He⁺ in a hard sphere with a transverse electric field and a magnetic field

In atomic units and without spin, H = ½(p + A)² − 2/r + 6x, with A = 2(−y, x, 0), in the continuum ball r < 1, with ψ = 0 at its wall. Enclose E, the lowest level with even parity in z. Levels are counted within that sector.

Bounds are rounded outwards (lower ones and floors down, upper ones up). Gaps come from the printed numbers.

Split off U = 6x + 2(x² + y²), which is at least −6 in the ball. The rest, including 2L_z, separates, and local energies bound its first levels:
level | orbital (m) | at least | with U = −6
1 | 1s | −0.51 | −6.51
2 | 2p (−1) | 4.30 | −1.70
3 | 2p (1) | 8.30 | 2.30
4 | 3d (−2) | 9.31 | 3.31
5 | 3d (0) | 13.31 | 7.31

Try f = (1 − r)Y(0, 0), where Y(ℓ, m) are normalized spherical harmonics with Condon–Shortley signs.
  xY(0, 0) = r[−(√6/6)Y(1, 1) + (√6/6)Y(1, −1)], and ⟨r⟩ = 1/2.
  (x² + y²)Y(0, 0) = r²[(2/3)Y(0, 0) − (2√5/15)Y(2, 0)], and ⟨r²⟩ = 2/7.
With ⟨½p²⟩ = 5 and ⟨1/r⟩ = 5/2, E ≤ 5 − 5 + 8/21 ≤ 0.39, and the variance is 14.87. Temple's bound E ≥ ⟨H⟩ − variance/(ρ − ⟨H⟩) needs a floor ρ under level 2 but above ⟨H⟩, and −1.70 is too low.

To raise it, replace U by sU − 6(1 − s), so that every level rises with s. A floor ρ for one level then stays valid at larger s. There, each negative root of (H − ρ)v = μ(H − ρ)²v in a basis gives a floor ρ + 1/μ for one of the levels below (Lehmann). With 455 polynomials, and each s chosen beforehand from their Ritz values:
s | floor used | new floors, from level 1 | seconds, given the matrices
0.55 | 7.31 for level 5 | −3.17, 1.80, 5.80, 6.97 | 0.07
0.7 | 6.97 for level 4 | −2.30, 2.72, 6.71 | 0.07
1 | 6.71 for level 3 | −0.61, 4.51 | 0.07
With ρ = 4.51 as the floor for level 2, the single function f gives about 0.381 − 14.87/4.129, so E ≥ −3.3. Three orthogonal functions, each normalized, do better:
function | row of H | row of H² | coefficient
(1 − r)Y(0, 0) | 0.381, 2.898, −1.309 | 15.016, 61.499, −15.821 | 15
(1 − r)(r − 1/2)Y(0, 0) | 2.898, 14.444, −0.866 | 61.499, 343.754, −30.426 | −3
r(1 − r)Y(1, 1) | −1.309, −0.866, 9.667 | −15.821, −30.426, 137.248 | 1
That mixture has ⟨H⟩ ≈ −69.506/235 ≈ −0.296, ⟨H²⟩ ≈ 782.65/235 ≈ 3.330 and variance 3.24, so −0.98 ≤ E ≤ −0.29.

Lehmann's lower bound is Temple's for the best mixture. Here it and Ritz's upper bound use polynomials in r, x, y and z that vanish at the wall, and Δ ≈ 5.11 is the distance to level 2.
degree | functions | Lehmann from 4.51 | Ritz | gap/Δ | seconds, given the matrices
1 | 1 | −3.3 | 0.4 | 0.72 | 0.004
2 | 4 | −0.92 | −0.52 | 0.078 | 0.004
3 | 10 | −0.6066 | −0.5975 | 0.0018 | 0.004
4 | 20 | −0.6018 | −0.6003 | 2.9e-4 | 0.004
5 | 35 | −0.60062 | −0.60050 | 2.3e-5 | 0.006
7 | 84 | −0.60051592 | −0.60051566 | 5.1e-8 | 0.008
The first floor, −1.70, is below E itself.

The best function has ⟨x⟩ ≈ −0.128 (f has 0) and ⟨x² + y²⟩ ≈ 0.156 (f has 0.190), and its largest weights are 0.9389 on Y(0, 0), 0.0457 on Y(1, −1), 0.0143 on Y(1, 1), 0.0010 on Y(2, −2) and 1.0e-4 on Y(2, 2) (uncertified).

Scaling the applied fields:
factor | steps in s | level 2's floor before | after | lower | upper
0.1 | 0 | 5.50 | 5.50 | −0.5010 | −0.5009
0.3 | 1 | 3.90 | 5.72 | −0.5085 | −0.5084
0.7 | 2 | 0.70 | 5.00 | −0.5477 | −0.5476
1 | 3 | −1.70 | 4.51 | −0.6006 | −0.6005
1.3 | 2 | −4.10 | 4.04 | −0.6773 | −0.6772